Spectral gap of a quantum graph with eight vertices and twelve wires

The wires are AC, CD, CG, EF, EG of length 1; AB, AG, BF, BG of length 2; AD, DE, FH of length 3. The Hamiltonian is −d²/dx², with ψ continuous and outgoing slopes that add up to zero at each vertex, so λ₁ = 0. Bound the gap λ₂. Does deleting a wire raise it or lower it?

Bounds are rounded outwards (lower ones down, upper ones up). Percentages and ratios come from the printed bounds.

Cutting FH disconnects the graph, so rearrangement compares it only with an interval of the same length 22 (Nicaise): λ₂ ≥ π²/484 ≥ 0.0203.

From above, take ψ linear on each wire, with A = −3, B = 0, C = −3, D = −3, E = 1, F = 4, G = −1, H = 12.

wire | ℓ | ∫ψ′² | ∫ψ | ∫ψ²
AB | 2 | 9/2 | −3 | 6
AC | 1 | 0 | −3 | 9
AD | 3 | 0 | −9 | 27
AG | 2 | 2 | −4 | 26/3
BF | 2 | 8 | 4 | 32/3
BG | 2 | 1/2 | −1 | 2/3
CD | 1 | 0 | −3 | 9
CG | 1 | 4 | −2 | 13/3
DE | 3 | 16/3 | −3 | 7
EF | 1 | 9 | 5/2 | 7
EG | 1 | 4 | 0 | 1/3
FH | 3 | 64/3 | 24 | 208
all | 22 | 176/3 | 5/2 | 893/3

With its mean removed, λ₂ ≤ (176/3)/(893/3 − (5/2)²/22) = 15488/78509 ≤ 0.1973.

On all such functions, ∫ψ′² − 0.18∫ψ² has the diagonal (1.853, 1.14, 2.82, 1.247, 2.033, 1.473, 2.64, 0.1533) and the off-diagonals −1.03 for ℓ = 1, −0.56 for ℓ = 2 and −0.4233 for ℓ = 3. Of its pivots 1.85, 0.971, 2.15, 0.339, 1.50, −0.017, 631, 0.027, one is negative, so these functions' gap exceeds 0.18. The rest of a general ψ vanishes at the vertices, adds its energy without a cross term, and costs at least π²/9. By Cauchy–Schwarz, 1/λ₂ ≤ 1/0.18 + 9/π², so λ₂ ≥ 0.1546. Dividing the wires into equal elements, the same two arguments give:

length | nodes | lower | upper | width/upper | time
1 | 18 | 0.1717 | 0.1749 | 1.8% | 2 ms
1/2 | 40 | 0.17219 | 0.17296 | 0.45% | 3 ms
1/4 | 84 | 0.17230 | 0.17249 | 0.11% | 4 ms
1/8 | 172 | 0.172326 | 0.172374 | 0.028% | 20 ms

On a wire of length ℓ, a solution of energy k² is fixed by its end values, which allows an exact count. The number of levels below k² is Σ⌊kℓ/π⌋ plus the number of negative Gaussian pivots of the vertex matrix with diagonal Σ cot kℓ and off-diagonals −1/sin kℓ.

Here every kℓ is below π, so only the pivots count.

k | pivots, A to H | count
0.41513 | 4.43, 2.33, 5.17, 0.700, 3.28, −0.665, 122, 1.0×10⁻⁵ | 1
0.41514 | 4.43, 2.33, 5.17, 0.700, 3.28, −0.666, 122, −4.2×10⁻⁵ | 2

The count alone gives 0.1723329 ≤ λ₂ ≤ 0.1723413, and its lower bound is 8.5 times the first one.

Deleting a wire removes both a connection and some length. The same count is repeated for each wire that lies on a loop.

deleted | trial ψ at its vertices | new λ₂ ≥ | new λ₂ ≤ | change of midpoint
BF | 0, 4 | 0.12982 | 0.12983 | −25%
DE | −3, 1 | 0.15890 | 0.15891 | −7.8%
AB | −3, 0 | 0.15491 | 0.15492 | −10%
EF | 1, 4 | 0.088031 | 0.088032 | −49%
AG | −3, −1 | 0.17388 | 0.17389 | +0.90%
CG | −3, −1 | 0.16334 | 0.16335 | −5.2%
EG | 1, −1 | 0.13614 | 0.13615 | −21%
BG | 0, −1 | 0.16849 | 0.16850 | −2.2%
AC | −3, −3 | 0.17603 | 0.17604 | +2.1%
AD | −3, −3 | 0.18888 | 0.18889 | +9.6%
CD | −3, −3 | 0.17489 | 0.17490 | +1.5%

Among these, the largest rise is 9.6%, for AD, and the largest fall is 49%, for EF.